Temple's bound for an excited level of LiH₅⁷⁺ as a piece of the triangular lattice

Nuclei 1–6, of charges 3, 1, 1, 1, 1, 1, are fixed in the xy plane at (0,0), (1,1), (2,2), (4,2), (6,2) and (8,2), with x in units of 0.3 and y in units of 0.3√3. An electron in ℝ³, at distances r₁, …, r₆ from them, has H = −½Δ − 3/r₁ − 1/r₂ − … − 1/r₆ in atomic units. We enclose the lowest level E that transforms like z under Cs, about the centroid, from a trial function's mean ⟨H⟩ and variance σ².

Bounds are rounded outwards (lower ones down, upper ones up), and gaps come from the printed numbers. Each basis's ⟨H⟩ and Eckart's numerator are rounded up, and ρ and Eckart's denominator down.

The point group is Cs, and no two sites are equivalent. The distances, which the sums use unrounded, are
site | to 1 | to 2 | to 3 | to 4 | to 5 | to 6 | others' charge/distance, summed
1 | 0 | 0.6 | 1.2 | 1.59 | 2.08 | 2.62 | 3.99
2 | 0.6 | 0 | 0.6 | 1.04 | 1.59 | 2.16 | 8.72
3 | 1.2 | 0.6 | 0 | 0.6 | 1.2 | 1.8 | 7.22
4 | 1.59 | 1.04 | 0.6 | 0 | 0.6 | 1.2 | 7.02
5 | 2.08 | 1.59 | 1.2 | 0.6 | 0 | 0.6 | 6.24
6 | 2.62 | 2.16 | 1.8 | 1.2 | 0.6 | 0 | 4.66

All trial functions below have E's symmetry. If ρ is at most the next level of that symmetry, then ⟨(H−E)(H−ρ)⟩ ≥ 0, so E ≥ ⟨H⟩ − σ²/(ρ − ⟨H⟩) once ⟨H⟩ < ρ. Birman–Schwinger with N Sturmian shells on each of the 6 sites and a bounded tail certifies these floors under the first three such levels:
N | lowest | second | third | time
2 | −5.36 | −4.59 | −4.08 | 30 ms
4 | −4.39 | −3.37 | −2.76 | 30 ms
6 | −4.31 | −3.24 | −2.70 | 60 ms
8 | −4.29 | −3.21 | −2.69 | 0.2 s
11 | −4.285 | −3.202 | −2.683 | 2.1 s
So take ρ = −3.21.

Now give each site Gaussians with exponents 0.04×2.5ʲ, j = 0–16 for p, 0–7 for d and 2–5 for f, and keep their combinations of that symmetry; the interval integrals take 15 s. Temple uses the Ritz vector, and Lehmann's bound is Temple's maximized over the basis, which grows in j or in angular momentum, whichever gives the smaller σ². The split is the percentage of σ² within 0.06 of a site, from 0.06 to 0.6, and beyond 0.6 (uncertified).
basis | size | ⟨H⟩ | σ² ≤ | split | Temple | Lehmann | its gap/(−E)
p, j≤4 | 30 | −4.250 | 0.410 | 1/74/25 | −4.65 | −4.50 | 5.8%
p, j≤6 | 42 | −4.2734 | 0.0813 | 7/56/37 | −4.350 | −4.338 | 1.5%
pd, j≤6 | 126 | −4.2820 | 0.0349 | 15/79/6 | −4.315 | −4.300 | 0.42%
pd, j≤8 | 150 | −4.28223 | 0.00483 | 37/27/36 | −4.2868 | −4.2862 | 0.093%
pd, j≤11 | 168 | −4.28223 | 0.00269 | 4/31/65 | −4.2848 | −4.2842 | 0.046%
pdf, j≤11 | 240 | −4.282420 | 0.000434 | 10/51/39 | −4.28283 | −4.28277 | 0.0082%
pdf, j≤16 | 270 | −4.282420 | 0.000394 | 1/57/42 | −4.28279 | −4.28273 | 0.0072%
In the last row Temple's bound is 0.000394/1.07 ≈ 0.00037 under ⟨H⟩, and beats the Sturmian floor −4.285.

Raising the top exponent from 9.8 to 61 divides σ² by 7.2 and lifts Temple's bound by 0.028, while the unrounded ⟨H⟩ moves by 0.0002. In the row pd, j≤6, Lehmann's vector cuts Temple's error, measured from −4.282420, 1.9-fold although only 73% of it is the wanted state; 27% is the last row's second Ritz state, at −3.20.

Leaving out some of the 270 functions moves the two unrounded bounds as follows:
left out | ⟨H⟩ rises by | Lehmann falls by
j>8 | 2.7×10⁻⁶ | 0.0021
exponents up to 0.1 | 2.8×10⁻⁶ | 2.3×10⁻⁵
d | 0.00034 | 0.0064
f | 0.00018 | 0.0013
those on {1} | 0.0027 | 0.012
those on {2} | 0.00043 | 0.014
those on {3} | 9.3×10⁻⁵ | 0.0047
those on {4} | 7.3×10⁻⁵ | 0.0024
those on {5} | 1.6×10⁻⁵ | 0.00060
those on {6} | 3.2×10⁻⁶ | 9.7×10⁻⁵

The second level's floor from N = 2, −4.59, is under E itself and can't serve as ρ. With ρ = −3.37 from N = 4, Temple's last gap would be 0.00043 in place of 0.00037. Lehmann's method with two levels under ρ = −2.69 gives E ≥ −4.28263. Its floor for the second level of this symmetry, with the second Ritz value, puts that level in [−3.19959, −3.19927], which is [1.08283, 1.08336] above E. By Eckart's inequality, at most (⟨H⟩ − E)/(ρ − E) ≤ 0.00021/1.07 ≤ 0.00020 of the last Ritz vector's squared norm lies outside the true state. Altogether −4.28263 ≤ E ≤ −4.28242.